When does the tail 1/r⁷ − 1/r¹⁴ outside a hard core first bind in the s wave? Pointwise and averaged bounds

Take H = −∇² − g v(r) (ħ = 1, mass ½) in the continuum in three dimensions, with v(r) = 1/r⁷ − 1/r¹⁴ outside a hard core at r = 1, where the wavefunction vanishes. Bound states with ℓ = 0 appear at g = g₁, g₂, …. Write the radial function at zero energy as f/r, and bound g₁ by iterating from f₀ = 1. Compare the start 1 − 1/r², and the case of ℓ = 1.

Bounds are rounded outwards (lower ones down, upper ones up), and Temple's parameter ρ is rounded down. Errors and gaps come from the printed numbers.

Let h = Gf be the bounded solution of −h″ = v f with h(1) = 0. G has a positive kernel and eigenvalues 1/gⱼ, so g₁ lies between the extremes of f/Gf for any positive f (Collatz–Wielandt). Put fₙ₊₁ = Gfₙ.

v f₀ = 1/r⁷ − 1/r¹⁴
f₁ = 7/260 − 1/(30r⁵) + 1/(156r¹²)
f₀/f₁ has its minimum 1/(7/260) = 260/7 ≈ 37.143 at r = ∞, and diverges at r = 1. Indeed f₀ − (260/7)f₁ = z⁵(26 − 5z⁷)/21 ≥ 0, with z = 1/r.
v f₁ = 7/(260r⁷) − 1/(30r¹²) − 7/(260r¹⁴) + 31/(780r¹⁹) − 1/(156r²⁶)
f₂ = 369313/682624800 − 7/(7800r⁵) + 1/(3300r¹⁰) + 7/(40560r¹²) − 31/(238680r¹⁷) + 1/(93600r²⁴)
f₁/f₂ has its minimum (7/260)/(369313/682624800) = 2625480/52759 ≈ 49.764 at r = ∞, and has its maximum, from the slopes, (7/78)/(6713/5019300) = 64350/959 ≈ 67.101 at r = 1. Then f₃ and f₄ are found in the same way, but not written out.

G is symmetric, so aᵢ₊ⱼ = ∫₁^∞ v fᵢ fⱼ dr depends only on i + j, and each aₖ/aₖ₊₁ is a Rayleigh quotient above g₁.
a₀ = 1/6 − 1/13 = 7/78 ≈ 0.08974359
a₁ = 7/1560 − 1/330 − 7/3380 + 31/14040 − 1/3900 = 6713/5019300 ≈ 0.001337437, a₀/a₁ = 64350/959 ≈ 67.10115
a₂ ≈ 0.000024023999, a₁/a₂ = 121250480/2177987 ≈ 55.67089
a₃ ≈ 4.4158441×10⁻⁷, a₂/a₃ ≈ 54.40409
a₄ ≈ 8.1482645×10⁻⁹, a₃/a₄ ≈ 54.19368

Temple's inequality needs a number ρ ≤ g₂. Here Tr G = ∫₁^∞ r v (1 − 1/r) dr = 7/260 ≈ 0.026923, so g₁ ≤ a₁/a₂ ≤ 55.68 gives g₂ ≥ 1/(7/260 − 1/55.68) ≥ 111. With ρ = 111, g₁ ≥ (ρaₖ₊₁ − aₖ)/(ρaₖ₊₂ − aₖ₊₁) if the numerator is positive, and k = 0 gives about 0.0587120/0.00132923. The row for fₙ gives the extremes of fₙ₋₁/fₙ, and then Temple's lower and Rayleigh's upper bound from the unrounded moments up to a₂ₙ, each pair with its relative gap.

iterate | least ratio | greatest | gap/g₁ | Temple | Rayleigh | gap/g₁
f₁ | 37.1 | none | open | 44.1 | 55.7 | 21%
f₂ | 49.7 | 67.2 | 32% | 53.99 | 54.194 | 0.38%
f₃ | 53.16 | 55.7 | 4.7% | 54.1407 | 54.1478 | 0.013%
f₄ | 53.94 | 54.41 | 0.87% | 54.14577 | 54.146037 | 0.00049%

A validated node count gives 54.1459713 < g₁ < 54.1459714, and g₂ ≈ 279.5. Measured from the middle of that interval, the last step divided the least ratio's error by 4.8 and Rayleigh's by 28. Knowing g₂ ≥ 279 would raise Temple's bound at f₂ to 54.1429, and cut its error from 0.29% to 0.0057%.

Starting instead from f₀ = 1 − 1/r²:
v f₀ = 1/r⁷ − 1/r⁹ − 1/r¹⁴ + 1/r¹⁶
f₁ = 151/10920 − 1/(30r⁵) + 1/(56r⁷) + 1/(156r¹²) − 1/(210r¹⁴)
f₀/f₁ has an interior minimum just above 51.9 at r ≈ 1.3, and has its maximum 1/(151/10920) = 10920/151 ≈ 72.318 at r = ∞.
v f₁ = 151/(10920r⁷) − 1/(30r¹²) + 11/(2730r¹⁴) + 31/(780r¹⁹) − 19/(840r²¹) − 1/(156r²⁶) + 1/(210r²⁸)
f₂ = 64043/255984300 − 151/(327600r⁵) + 1/(3300r¹⁰) − 11/(425880r¹²) − 31/(238680r¹⁷) + 1/(16800r¹⁹) + 1/(93600r²⁴) − 1/(147420r²⁶)
f₁/f₂ has an interior minimum just above 53.81 at r ≈ 1.2, and has its maximum (151/10920)/(64043/255984300) = 49555935/896602 ≈ 55.271 at r = ∞.
a₀ = 1/6 − 1/4 + 1/10 − 1/13 + 2/15 − 1/17 = 63/4420 ≈ 0.01425339
a₁ ≈ 0.000262439426, a₀/a₁ = 241853040/4453099 ≈ 54.31118
a₂ ≈ 4.84512159×10⁻⁶, a₁/a₂ ≈ 54.16570
So a₁/a₂ gives g₁ ≤ 54.166, an error of 0.037% instead of 2.9%, and f₁/f₂ lies between 53.81 and 55.3, a gap of 2.8% instead of 32%.

For ℓ = 1, the radial function is f/r², −h″ + 2h′/r = v f with h(1) = 0, and aᵢ₊ⱼ = ∫₁^∞ v fᵢ fⱼ dr/r². From f₀ = 1:
v f₀ = 1/r⁷ − 1/r¹⁴
f₁ = 7/360 − 1/(40r⁵) + 1/(180r¹²)
f₀/f₁ has its minimum 1/(7/360) = 360/7 ≈ 51.429 at r = ∞, and diverges at r = 1. Indeed f₀ − (360/7)f₁ = z⁵(9 − 2z⁷)/7 ≥ 0, with z = 1/r.
v f₁ = 7/(360r⁷) − 1/(40r¹²) − 7/(360r¹⁴) + 11/(360r¹⁹) − 1/(180r²⁶)
f₂ = 13769/51554880 − 7/(14400r⁵) + 1/(5200r¹⁰) + 7/(64800r¹²) − 11/(122400r¹⁷) + 1/(116640r²⁴)
f₁/f₂ has its minimum (7/360)/(13769/51554880) = 143208/1967 ≈ 72.805 at r = ∞, and has its maximum, from the slopes, (7/120)/(539/1010880) = 8424/77 ≈ 109.40 at r = 1.
a₀ = 1/8 − 1/15 = 7/120 ≈ 0.05833333
a₁ = 7/2880 − 1/520 − 7/5400 + 11/7200 − 1/4860 = 539/1010880 ≈ 0.0005331988, a₀/a₁ = 8424/77 ≈ 109.4026
a₂ = 55909/9097920000 ≈ 6.145251×10⁻⁶, a₁/a₂ = 99000/1141 ≈ 86.76599
a₃ ≈ 7.3324188×10⁻⁸, a₂/a₃ ≈ 83.80933
a₄ ≈ 8.8114283×10⁻¹⁰, a₃/a₄ ≈ 83.21487
Tr G = 7/360 ≈ 0.019444 and g₁ ≤ a₁/a₂ ≤ 86.77 allow ρ = 126. Temple's quotient at f₂ is about (3.09360×10⁻⁶)/(3.76998×10⁻⁸), so the moments give 82.05 ≤ g₁ ≤ 83.22, while f₁/f₂ lies between 72.8 and 109.5. These gaps are 1.4% and 44% of the node count's g₁ ≈ 83.04.